The magnetization curve of the spin-(½, 2, ½) Heisenberg double comb with single-ion anisotropy

Each cell n ∈ ℤ has spins aₙ, bₙ and cₙ of lengths ½, 2 and ½ (ħ = 1), and

H = H₀ − h Sᶻ_total, with H₀ = Σₙ [bₙ·bₙ₊₁ + 0.5 (aₙ·bₙ + bₙ·cₙ) − (bᶻₙ)²].

Bound M, the ground state's Sᶻ per cell, for h ≥ 0.

Bounds on energies, M and h are rounded outwards (lower ones down, upper ones up). Widths come from the printed bounds.

Let e(h) be the ground-state energy per cell. At h = 4, the translates of

K = b₁·b₂ + 0.5 a₂·b₂ + 0.5 b₁·c₁ − 0.5 (bᶻ₁)² − 0.5 (bᶻ₂)² − 4 aᶻ₂ − 2 bᶻ₁ − 2 bᶻ₂ − 4 cᶻ₁

add up to H. The lowest sectors of K begin at −12.9012 for total Sᶻ = 1 (16 states), −12.375 for 2 (12), −12.219 for 3 (8) and −11.816 for 4 (4). So e(4) ≥ −12.902.

Below, L ≤ e comes in the same way from clusters of up to eight spins, with optimized weights. These are separate certificates, which are not printed, and L(4) = −12.524 improves on the bound from K. A matrix-product state with ⟨H₀⟩ ≤ ε and magnetization m (both rounded safely) gives e ≤ U = ε − hm, rounded up. Reversing all spins shows that M ≥ 0 for h > 0. A ground state at h is a trial state at h′, so (h′ − h)M ≤ U(h) − L(h′), and the best h′ on each side gives the last column. A cluster certificate proves M = 3 for h > 5.609.

h | ε | m | U | L | proved M
0 | −9.3686 | 0 | −9.3686 | −9.386 | within ±0.047
0.5 | −9.3686 | 0 | −9.3686 | −9.392 | 0 to 0.18
1 | −8.8874 | 0.5 | −9.3874 | −9.457 | 0.001 to 1.03
1.5 | −8.3631 | 1 | −9.8631 | −9.924 | 0.81 to 1.06
2 | −8.3631 | 1 | −10.3631 | −10.423 | 0.90 to 1.08
2.5 | −8.3631 | 1 | −10.8631 | −10.931 | 0.93 to 1.11
3 | −8.3631 | 1 | −11.3631 | −11.447 | 0.95 to 1.17
3.5 | −8.3631 | 1 | −11.8631 | −11.975 | 0.96 to 1.28
4 | −8.3631 | 1 | −12.3631 | −12.524 | 0.97 to 1.56
4.5 | −3.1917 | 2.1685 | −12.9499 | −13.14 | 1.01 to 2.53
5 | −1.2844 | 2.5711 | −14.1399 | −14.213 | 1.99 to 2.80
5.5 | 0.4185 | 2.8955 | −15.5067 | −15.537 | 2.58 to 2.99
6 | 1 | 3 | −17 | −17 | 3

The trial energy −9.3686 exceeds L(1) by at most 0.0884, so M ≤ 0.0884/(1 − h) below 1. For 0 < h ≤ 0.375, this keeps M within 0 to 0.15. The trial state at h = 0 has, averaged over n, ⟨bₙ·bₙ₊₁⟩ = −4.436, ⟨aₙ·bₙ⟩ = −1.106, ⟨bₙ·cₙ⟩ = −1.106 and ⟨(bᶻₙ)²⟩ = 3.827.

The trial energy −8.3631 − h exceeds L(1) by at most 0.0939 and L(4.5) by at most 0.277, so 1 − 0.0939/(h − 1) ≤ M ≤ 1 + 0.277/(4.5 − h) in between. For 2.125 ≤ h ≤ 3.375, this keeps M within 0.91 to 1.25, where 1 is 1/3 of saturation. The trial state at h = 1.5 has, averaged over n, ⟨aᶻₙ⟩ = 0.497, ⟨bᶻₙ⟩ = 0.005, ⟨cᶻₙ⟩ = 0.497, ⟨bₙ·bₙ₊₁⟩ = −4.481, ⟨aₙ·bₙ⟩ = −0.072, ⟨bₙ·cₙ⟩ = −0.072 and ⟨(bᶻₙ)²⟩ = 3.810.

At h = 3, the rows 1.5 and 4 give (−9.924 + 11.3631)/1.5 ≤ M ≤ (−11.3631 + 12.524)/1. That interval depends on the cluster (a run of sites in the order a₁, b₁, c₁, a₂, …) as follows.

best of up to three clusters of each length, by the sum of both L | L(1.5) | L(4) | M(3) | width, as a part of saturation | time
b₁…b₂ | −10.427 | −12.902 | 0.62 to 1.54 | 31% | 0.06 s
a₁…b₂ | −10.41 | −12.897 | 0.63 to 1.54 | 30% | 0.09 s
a₁…c₂ | −10.394 | −12.894 | 0.64 to 1.54 | 30% | 0.09 s
b₁…b₃ | −9.926 | −12.525 | 0.95 to 1.17 | 7.3% | 0.8 s
first table (up to 8 spins) | −9.924 | −12.524 | 0.95 to 1.17 | 7.3% | 2 s

The rounded table can't prove an exactly flat plateau, but it limits how wide one can be. A state of magnetization M has ⟨H₀⟩ ≥ L + hM for every row of the first table. To be a ground state it must lie at or below every trial energy, which is possible only between the fields listed here for chosen values of M.

M | ⟨H₀⟩ ≥ | lowest h | highest h
0 | −9.386 | 0 | (−8.8874 + 9.386)/0.5 ≤ 1.00
1 | −8.423 | (−8.423 + 9.3686)/1 ≥ 0.94 | (−3.1917 + 8.423)/(2.1685 − 1) ≤ 4.48
2 | −4.14 | (−4.14 + 8.3631)/(2 − 1) ≥ 4.22 | (−1.2844 + 4.14)/(2.5711 − 2) ≤ 5.01